Certifying the spin gap of a C₁₀H₆ hydrocarbon with one triangle, one pentagon and one hexagon in the Pariser–Parr–Pople model

The molecule is C₁₀H₆, with the SMILES C1=CC2=CC3=CC3=CC2=C1. Its 10 carbons, numbered in that order, have one π orbital each, and the 12 bonds are 1–2–…–10, 1–10, 3–9 and 5–7. The Hamiltonian is H = −t Σ hᵢⱼ + U Σ nᵢ↑nᵢ↓ + Σ Vᵢⱼ(nᵢ − 1)(nⱼ − 1), where hᵢⱼ = Σσ (c†ᵢσ cⱼσ + h.c.) hops along a bond. Here t = 2.4 eV and U = 11.26 eV. The geometry is idealized as flat, with bonds of 1.4 Å and regular rings. The last sum has each pair of atoms once. At r Å apart, Vᵢⱼ is Ohno's form U/√(1 + (Ur/14.4)²) rounded to 0.01 eV, which at the shortest distances gives 7.59 eV at 1.40 Å, 5.54 eV at 2.265 Å and 5.25 eV at 2.425 Å.

For 10 π electrons in this finite lattice model, E(S) is the lowest energy with total spin S. Which spin lies lowest, and by how much?

Bounds are rounded outwards (lower ones down, upper ones up). Gaps and ratios come from the rounded numbers.

The Hückel levels are −6.011, −4.800, −2.864, −2.217, −0.708, 0.906, 3.108, 3.194, 4.129 and 5.264 eV, so 10 free electrons close a shell below a gap of 1.614 eV. Atom by atom, the frontier orbitals are (0, 0.54, 0.16, −0.34, −0.26, 0, 0.26, 0.34, −0.16, −0.54) at −0.708 eV and (0.30, −0.06, −0.28, 0.44, 0.11, −0.59, 0.11, 0.44, −0.28, −0.06) at 0.906 eV. The odd ring on atoms 5, 6 and 7 puts the graph outside Lieb's theorem. The table has the first four of the six possible spins.

S | multiplets | free electrons | E(S) ≤ (Lanczos vector)
0 | 19,404 | −33.20 | −23.355
1 | 29,700 | −31.59 | −22.742
2 | 12,375 | −26.26 | −18.536
3 | 1,925 | −20.20 | −13.576

The trial states suggest Δ = E(1) − E(0) ≈ 0.613 eV, but a positive lower bound on Δ needs a lower bound on E(1) above −23.355 eV. We minimize ⟨H⟩ over moments for which ⟨A†B⟩ is a positive semidefinite matrix, and verify the dual solution in interval arithmetic. The sector enters as ⟨A†Z⟩ = 0 for Z = Σnᵢ − 10 and the total Sᶻ − S and S⁺, which annihilate a multiplet's top state. Moments are averaged over the symmetry (2↔10, 3↔9, 4↔8, 5↔7). Rung 0 draws A and B from 1, cᵢσ, nᵢ, nᵢ↑nᵢ↓, cᵢ↑cᵢ↓ and the spins Sᵢ, and each later rung adds a family, all together with adjoints, spin-rotated images and i ↔ j.

rung | added | moments | seconds | E(0) ≥ | E(1) ≥ | Δ ≥ | Δ ≤
0 | – | 183 and 331 | 0.4 | −31.972 | −31.241 | −7.886 | 9.230
1 | nᵢ↓cᵢ↑ on the 10 atoms | 254 and 473 | 0.5 | −27.981 | −26.937 | −3.582 | 5.239
2 | c†ᵢσ cⱼσ′ and cᵢσ cⱼσ′ on the 12 bonds | 634 and 1479 | 6.1 | −25.431 | −24.294 | −0.939 | 2.689
3 | Sᶻᵢcⱼ↑ + S⁻ᵢcⱼ↓ on the 12 bonds | 925 and 2064 | 9.2 | −24.913 | −24.034 | −0.679 | 2.171
4 | nᵢcⱼ↑ on the 12 bonds | 1414 and 3058 | 24 | −24.522 | −23.643 | −0.288 | 1.780
5 | c†ⱼ↓cᵢ↑cᵢ↓ on the 12 bonds | 2096 and 4422 | 54 | −24.398 | −23.530 | −0.175 | 1.656

No rung proves Δ > 0: the last leaves 0.788 eV between the bounds on E(1), which is 1.3 times the expected gap. The differences of each rung's two lower bounds, 1.044, 1.137, 0.879, 0.879 and 0.868 eV from rung 1 on, are only estimates. At rung 3, a rotation-invariant mixture with only ⟨S²⟩ ≥ 2 has 925 moments and gives E(1) ≥ −24.879 eV, a loss of 0.845 eV. Keeping Sᶻ = 1 but dropping the condition on S⁺ gives −24.037 eV, a loss of 0.003 eV.

Some uncertified moments at rung 5, beside the symmetry-averaged trial states', are:

moment | S = 0, optimum | S = 0, trial | S = 1, optimum | S = 1, trial
⟨Sᶻ₁⟩ | 0.000 | 0.000 | 0.026 | −0.024
⟨Sᶻ₂⟩ | 0.000 | 0.000 | 0.162 | 0.207
⟨Sᶻ₃⟩ | 0.000 | 0.000 | 0.052 | 0.040
⟨Sᶻ₄⟩ | 0.000 | 0.000 | 0.112 | 0.103
⟨Sᶻ₅⟩ | 0.000 | 0.000 | 0.034 | 0.018
⟨Sᶻ₆⟩ | 0.000 | 0.000 | 0.254 | 0.287
⟨h₁₂⟩ | 1.212 | 1.224 | 1.216 | 1.268
⟨h₂₃⟩ | 1.103 | 1.212 | 0.932 | 0.795
⟨h₃₄⟩ | 1.135 | 1.180 | 1.090 | 1.115
⟨h₃₉⟩ | 0.785 | 0.520 | 0.986 | 1.086
⟨h₄₅⟩ | 1.225 | 1.216 | 1.184 | 1.211
⟨h₅₆⟩ | 1.115 | 1.211 | 0.897 | 0.875
⟨h₅₇⟩ | 0.603 | 0.488 | 0.914 | 0.971
electrons per orbital at −2.864 | 1.954 | 1.963 | 1.936 | 1.910
electrons per orbital at −2.217 | 1.846 | 1.835 | 1.835 | 1.935
electrons per orbital at −0.708 | 1.587 | 1.857 | 1.105 | 1.037
electrons per orbital at 0.906 | 0.444 | 0.175 | 0.911 | 0.949

For the plain Hubbard model on the same graph, in units of t, the first rungs give these lower bounds on Δ.

model | E(0) ≤ | E(1) ≤ | difference | rung 1 | rung 2 | rung 3
Hubbard, U = 1t | −11.408 | −10.904 | 0.504 | 0.358 | 0.369 | 0.429
Hubbard, U = 2t | −9.295 | −8.944 | 0.351 | −0.132 | −0.067 | 0.125
Hubbard, U = 4t | −6.178 | −6.041 | 0.137 | −0.965 | −0.785 | −0.348